Whole electrons as constraints: CAs as its bond stretches, (7e, 7o)

The bond length is set to r = 1.67, 3.3, 4.2 and 5.3 Å. At each point H is the Coulomb Hamiltonian of 7 electrons in the 7 active orbitals of a ²B₁ CASSCF/def2-SVP solution, with 16 inner orbitals (9 a₁, 1 a₂, 3 b₁, 3 b₂) kept full. The orbitals are instead those of ²A₁ at 1.67 Å. This finite model is defined by its integrals in double precision, and its lower bounds say nothing about the continuum.

The active orbitals are rotated to diagonalize their Löwdin population on one side of the bond, A (C), assigned to A if that exceeds ½, and made natural within each side. At 5.3 Å, A has orbitals 1, 2, 3 and 4 of these (C2v labels):
1 (a₁): C 2sσ
2 (a₁): C 2pσ
3 (b₂): C 2pπ
4 (b₁): C 2pπ
5 (b₁): As 4pπ
6 (b₂): As 4pπ
7 (a₁): As 4pσ

E(r) is H's lowest doublet eigenvalue, in millihartree (mEh) from −2271.715 hartree, and the stretching energy is E(5.3 Å) − E(1.67 Å). Do the density-matrix lower bounds share out fractions of an electron, and what does it buy to forbid that?

Energy bounds are rounded outwards (lower ones down, upper ones up). The gaps and percentages that follow come from the printed numbers, and are rounded up where marked ≤.

⟨H⟩ is linear in the one- and two-electron density matrices (the moments), so its minimum under conditions that every state obeys is a lower bound, here certified in interval arithmetic. The minimizing moments are called the optimum. With annihilators a, occupations n = a†a and their total N, ⟨B†B⟩ ≥ 0 for any linear combination B of monomials aa (D), a†a† (Q) or a†a (G). For aaa (T1) or a†aa (T2), the three-electron terms cancel in ⟨B†B + BB†⟩ ≥ 0. With S_z = S = 1/2, the sum rules are ⟨X(N↑ − 4)⟩ = ⟨X(N↓ − 3)⟩ = ⟨XS₊⟩ = 0 for X = 1 or a†a.

A count K, meaning a sum of occupations with integer coefficients, has integer eigenvalues, so ⟨(K − j)(K − j − 1)⟩ ≥ 0 for every whole j. This cut is linear in the moments. It says that if ⟨K⟩ has the fractional part f, then K's variance is at least f(1 − f), where G only asks for 0.

Full CI gives a numerically exact trial state Ψ, and a stretching energy of 138.867 mEh. Each lower bound below is followed by its gap to the trial energy, as a share of that. N_A counts the active electrons on A, and is listed by its mean and variance (rounded and uncertified).
r | E ≤ | N_A in Ψ | E ≥ by DQG | its N_A | E ≥ by DQG+T1+T2 | its N_A
1.67 Å | −0.064 | 3.930, 0.697 | −16.42 (12%) | 3.928, 0.628 | −1.397 (0.96%) | 3.929, 0.685
3.3 Å | 135.929 | 4.000, 0.045 | 120.39 (11%) | 3.992, 0.054 | 135.500 (0.31%) | 3.998, 0.046
4.2 Å | 138.446 | 4.000, 0.004 | 127.03 (8.2%) | 3.997, 0.007 | 138.414 (0.023%) | 4.000, 0.004
5.3 Å | 138.803 | 4.000, 0.000 | 127.94 (7.8%) | 4.000, 0.002 | 138.801 (≤ 0.0015%) | 4.000, 0.000
At 5.3 Å neither optimum clearly breaks the cut for N_A, but other counts can still be too sharp.

At 5.3 Å, Ψ has the leading weights |2110111⟩ 0.976, |0112111⟩ 0.024 (digits are occupations), and the mean occupations 1.95, 1.00, 1.00, 0.05, 1.00, 1.00, 1.00. The DQG optimum has 1.88, 0.96, 0.97, 0.19, 1.00, 1.00, 1.00. A search over coefficients 0 and ±1 now adds, at first one at a time, cuts that are violated by over 0.001 (n with no arrow counts both spins). Each line describes the optimum under the cuts above it, only the first few are shown, and a sum marked ≈ was taken before rounding. From DQG, each line's cut is the best of up to six tried.

From DQG, where E ≥ 127.94:
K = n₁↑ + n₂↓ + n₅ + n₆ − n₁↓ has the mean 0.940 + 0.601 + 1.000 + 1.000 − 0.939 ≈ 2.602 and, from its terms' variances and covariances, the variance 0.056 + 0.240 + 0.000 + 0.000 + 0.057 + 2(−0.004 − 0.002 − 0.002 − 0.055 − 0.001 − 0.001 − 0.016 + 0.000 + 0.002 + 0.003) ≈ 0.201, below 0.602×0.398 = 0.240 (in Ψ, 2.667 and 0.222). Imposing ⟨(K − 2)(K − 3)⟩ ≥ 0 gives E ≥ 127.97, with 0.3% of the gap closed.
K = n₁↑ + n₃↓ + n₅ + n₆ − n₁↓ − n₇ has the mean 1.608 and the variance 0.182, below 0.608×0.392 = 0.238 (in Ψ, 1.667 and 0.222). Imposing ⟨(K − 1)(K − 2)⟩ ≥ 0 gives E ≥ 128.01, with 0.6% of the gap closed so far.
K = n₁↓ + n₅ + n₆ − n₁↑ − n₃↓ − n₇ has the mean 0.398 and the variance 0.172, below 0.398×0.602 = 0.240 (in Ψ, 0.333 and 0.222). Imposing ⟨K(K − 1)⟩ ≥ 0 gives E ≥ 128.08, with 1.3% of the gap closed so far.
K = n₁↓ + n₅ + n₆ − n₁↑ − n₂↓ − n₇ has the mean 0.399 and the variance 0.150, below 0.399×0.601 = 0.240 (in Ψ, 0.333 and 0.222). Imposing ⟨K(K − 1)⟩ ≥ 0 gives E ≥ 128.17, with 2.1% of the gap closed so far.

At 3.3 Å, the orbitals are 1 [C 2sσ, a₁], 2 [C 2pσ, a₁], 3 [C 2pπ, b₂], 4 [C 2pπ, b₁], 5 [As 4pσ, a₁], 6 [As 4pπ, b₂] and 7 [As 4pπ, b₁], with the first 4 on A. Ψ has the leading weights |2110111⟩ 0.930, |0112111⟩ 0.023, |2210011⟩ 0.020, |2010211⟩ 0.019, and the mean occupations 1.95, 1.00, 1.00, 0.05, 1.00, 1.00, 1.00. The DQG optimum has 1.86, 0.92, 0.93, 0.29, 1.01, 1.00, 1.00.

From DQG, where E ≥ 120.39:
K = n₁↑ + n₂ + n₅ has the mean 0.931 + 0.920 + 1.011 ≈ 2.861 and, from its terms' variances and covariances, the variance 0.065 + 0.116 + 0.065 + 2(−0.014 − 0.009 − 0.070) ≈ 0.060, below 0.861×0.139 = 0.120 (in Ψ, 2.977 and 0.026). Imposing ⟨(K − 2)(K − 3)⟩ ≥ 0 gives E ≥ 120.63, with 1.5% of the gap closed.
K = n₁↓ + n₂↑ − n₁↑ has the mean 0.335 and the variance 0.189, below 0.335×0.665 = 0.223 (in Ψ, 0.343 and 0.229). Imposing ⟨K(K − 1)⟩ ≥ 0 gives E ≥ 120.85, with 3.0% of the gap closed so far.
K = n₁↓ + n₃↑ + n₆ − n₁↑ has the mean 1.386 and the variance 0.185, below 0.386×0.614 = 0.237 (in Ψ, 1.333 and 0.225). Imposing ⟨(K − 1)(K − 2)⟩ ≥ 0 gives E ≥ 120.90, with 3.3% of the gap closed so far.
K = n₁↓ + n₃ + n₄ has the mean 2.127 and the variance 0.086, below 0.127×0.873 = 0.111 (in Ψ, 2.024 and 0.030). Imposing ⟨(K − 2)(K − 3)⟩ ≥ 0 gives E ≥ 121.03, with 4.1% of the gap closed so far.

The lower bounds after up to 113 such cuts each (at most 12 a round), with the share of each gap that the cut for N_A alone closes, and that all of them close (– if the search found none violated by over 0.001 at the start, or there was no gap):
r | DQG and cuts | N_A alone | all cuts | DQG+T1+T2 and cuts | N_A alone | all cuts
1.67 Å | −16.26 (12%) | – | 1.0% | −1.397 (0.96%) | – | –
3.3 Å | 121.33 (11%) | – | 6.0% | 135.500 (0.31%) | – | –
4.2 Å | 127.80 (7.7%) | – | 6.7% | 138.414 (0.023%) | – | –
5.3 Å | 128.69 (7.3%) | – | 6.9% | 138.801 (≤ 0.0015%) | – | –

At 5.3 Å, DQG with cuts (31 s, the whole search included) is still looser than DQG+T1+T2 without (6.1 s). In this orbital space the stretching energy is at least 127.94 − (−0.064) = 128.004 mEh by DQG, and at least 138.801 − (−0.064) = 138.865 by DQG+T1+T2.